Rydberg blockade on a supertetrahedron, at detuning Δ = 3

Among 10 atoms, the blockaded pairs are 1–5, 1–6, 1–7, 2–5, 2–8, 2–9, 3–6, 3–8, 3–10, 4–7, 4–9, 4–10, 5–6, 5–7, 5–8, 5–9, 6–7, 6–8, 6–10, 7–9, 7–10, 8–9, 8–10, 9–10. No such pair may be doubly excited. In units of half the Rabi frequency, H = −Σ σˣᵢ − Δk on the allowed configurations, where k counts excited atoms and Δ = 3. Bound the lowest energy E₀.

Bounds, including those on Hψ/ψ, ⟨k⟩ and the cliques' levels, are rounded outwards (lower ones down, upper ones up). Widths come from the printed bounds.

Keeping the blockade only inside the cliques {1,6,7}, {2,5,8,9}, {3}, {4,10} enlarges the space, which can only lower the energy. Each clique is then a superatom whose drive grows as √size, with lowest level −(3 + √(9 + 4×4))/2 = −4, −(3 + √(9 + 4×3))/2 > −3.792, −(3 + √(9 + 4×2))/2 > −3.562 and −(3 + √(9 + 4×1))/2 > −3.303, so E₀ ≥ −4 − 3.792 − 3.562 − 3.303 = −14.657.

Off-diagonal elements are ≤ 0, so E₀ ≥ min Hψ/ψ for any ψ > 0 (Barta). The N(k) configurations with k excitations leave at most F(k) atoms free to be excited. Take ψ = 1.47ᵏ. Then Hψ/ψ (last column) is lowest for an excited set that leaves the most free:
k | N | such a set | its free atoms | F | −k/1.47 − 3k − 1.47F ≥
0 | 1 | {} | {1…10} | 10 | −14.7
1 | 10 | {1} | {2,3,4,8,9,10} | 6 | −12.51
2 | 21 | {1,2} | {3,4,10} | 3 | −11.78
3 | 10 | {1,2,3} | {4} | 1 | −12.52
4 | 1 | {1,2,3,4} | {} | 0 | −14.73
So this ψ gives E₀ ≥ −14.73. From above, ψ = 6.9ᵏ weights the rows by N×47.61ᵏ, mostly k = 3 (17.2%) and k = 4 (82.0%). The unrounded weights give ⟨k⟩ ≥ 3.812, so E₀ ≤ −(3 + 2/6.9)⟨k⟩ ≤ −12.54.

Now let ψ be any function of k. Barta gives E₀ ≥ −13.38 if every ratio r(k) = ψ(k+1)/ψ(k) has F(k)r(k) ≤ 13.38 − 3k − k/r(k−1). Rounding each down:
  r(0) = 13.38/10 → 1.338
  r(1) = (13.38 − 3 − 1/1.338)/6 → 1.605
  r(2) = (13.38 − 6 − 2/1.605)/3 → 2.044
  r(3) = (13.38 − 9 − 3/2.044)/1 → 2.912
and finally 13.38 − 12 − 4/2.912 ≈ 0.0064 ≥ 0. This is a tridiagonal eigenproblem with squared off-diagonals (k+1)F(k) = 10, 12, 9, 4. Rayleigh's upper bound replaces F(k) by its mean (k+1)N(k+1)/N(k), giving 10, 2²×21/10 ≈ 8.40, 3²×10/21 ≈ 4.29, 4²×1/10 ≈ 1.60.

Or each excited atom brings its own factor:
atoms | neighbours | factor | true occupation ≈
1, 2, 3, 4 | 1: {5,6,7} | 2.93 | 0.91
5…10 | 5: {1,2,6,7,8,9} | 0.27 | 0.001
Of the 43 configurations, none is worse than the first of these three:
  {7,8} excited, none free: −6 − 2/0.27 ≥ −13.408
  {3,4,5} excited, none free: −9 − 2/2.93 − 1/0.27 ≥ −13.387
  {1,2,3,4} excited, none free: −12 − 4/2.93 ≥ −13.366
So E₀ ≥ −13.408, against −14.73 with one factor.

Barta's and Rayleigh's bounds, each optimized separately, with parameters counted after symmetry and widths relative to the 1.223659 that driving provably gains below −12:
  ψ(k), from the two tridiagonal eigenvalues (4 parameters): [−13.3758, −12.5700], 66%
  a factor per excited atom (2 parameters): [−13.3636, −13.2232], 11%
  × a function of k (5 parameters): [−13.22412, −13.22365], 0.038%
  × a factor per free atom (6 parameters): [−13.22396, −13.22365], 0.025%
  × second-neighbour pair factors (7 parameters): [−13.223666, −13.223659], <0.001%
  eigenvector (all 43 configurations): [−13.223660, −13.223659]

Eigenvectors also give E₀ ≥ −12.3183 at Δ = 2.75 and −14.1414 at 3.25. By concavity in Δ, the ground state's ⟨k⟩ lies between 4(13.223659 − 12.3183) = 3.621436 and 4(14.1414 − 13.223659) = 3.670964. So a measurement finds the one maximum independent set with probability ≥ ⟨k⟩ − 3 ≥ 0.621436 (numerically 0.69).